Delsarte–Yudin bounds for 23 particles on the sphere S⁵ with the double-Gaussian potential exp(−r²) − 0.25 exp(−0.25r²)

N = 23 classical particles lie on the unit sphere in ℝ⁶, and r is the chord between two. The energy E sums exp(−r²) − 0.25 exp(−0.25r²) over all 253 pairs, and E₀ is its minimum. Particles may coincide.

Bounds are rounded outwards (lower ones down, upper ones up). Gaps and the slack on the trial come from the printed bounds.

Write exp(−r²) − 0.25 exp(−0.25r²) as f(t), with t = x·y = 1 − r²/2. The zonal polynomials of S⁵ are P₁ = t, P₂ = (6t² − 1)/5, P₃ = (8t³ − 3t)/5, P₄ = (80t⁴ − 48t² + 3)/35, P₅ = (24t⁵ − 20t³ + 3t)/7, … By the addition theorem, each structure factor S_k = 1 + (2/23) Σ_pairs P_k(t) is a sum of squares. For h = Σ c_k P_k,
E = 264.5 c₀ − 11.5 h(1) + Σ_pairs (f − h) + 11.5 Σ_(k≥1) c_k S_k,
so E₀ ≥ 264.5 c₀ − 11.5 h(1) if h ≤ f and c₁, c₂, … ≥ 0. Numerically f = 0.0317 + 0.268 P₁ + 0.259 P₂ + 0.131 P₃ + 0.0453 P₄ + 0.0119 P₅ + 0.00252 P₆ + 0.000445 P₇ + (6.74×10⁻⁵) P₈ + … No coefficient with 1 ≤ k ≤ 20 is below −10⁻⁵.

Linear programs find h, and interval arithmetic proves h ≤ f. The dual optimum (uncertified) gives a particle w partners at each contact point t, and its first negative S_k shows the least degree worth trying next.
degree | t (w) with w ≥ 0.01 | f(t) | lower bound | next S_k ≤ −0.002 (k ≤ 14) | seconds
1 | −0.045 (22) | −0.025 | −6.24 | S₂ = −3.3 | 0.04
2 | −1 (2.7), 0.087 (19.3) | −0.074, 0.003 | −1.67 | S₃ = −2.7 | 0.06
3 | −0.529 (7.7), 0.217 (14.3) | −0.069, 0.04 | 0.347 | – | 0.05

The best of 300 descents has, numerically, 5 kinds of site (10 + 5 + 5 + 2 + 1), with t from −0.675 to 0.368. Its S_k start 1.3×10⁻⁶, 0.0015, 0.0075, 0.76, 2.1, 0.97, 0.52, 1.1. Its verified energy gives 0.347 ≤ E₀ ≤ 0.474. Random positions average 8.010, so the correlation energy (the amount that the upper bound saves) is 7.536. Relative to the correlation energy, the gap is 89% at degree 1, 28% at 2 and 1.7% at 3.

A short certificate is exactly
h = 0.02662 + 0.2509 P₁ + 0.2194 P₂ + 0.0854 P₃,
with h ≤ f proved on 13 subintervals. It has h(1) = 0.58232 against f(1) = 0.75, so E₀ ≥ 0.344. Its slack on the trial is 0.130. From unrounded values, the S_k supply 8.7% of that, including S₂ (3.0%) and S₃ (5.7%). The table shares out the rest, assigning the trial's pairs to the nearest local minimum of f − h.
t | P₁, P₂, P₃ | f | h | pairs | share of slack
−0.528 | −0.528, 0.135, 0.081 | −0.06937 | −0.06940 | 77 | 15.9%
0.217 | 0.217, −0.143, −0.114 | 0.03987 | 0.03986 | 176 | 75.4%

The same h gives E₀ ≥ 0.01331N² − 0.29116N for every N.
N | lower | upper
21 | −0.2447 | −0.1748
22 | 0.036 | 0.140
23 | 0.344 | 0.474
24 | 0.678 | 0.823
25 | 1.039 | 1.176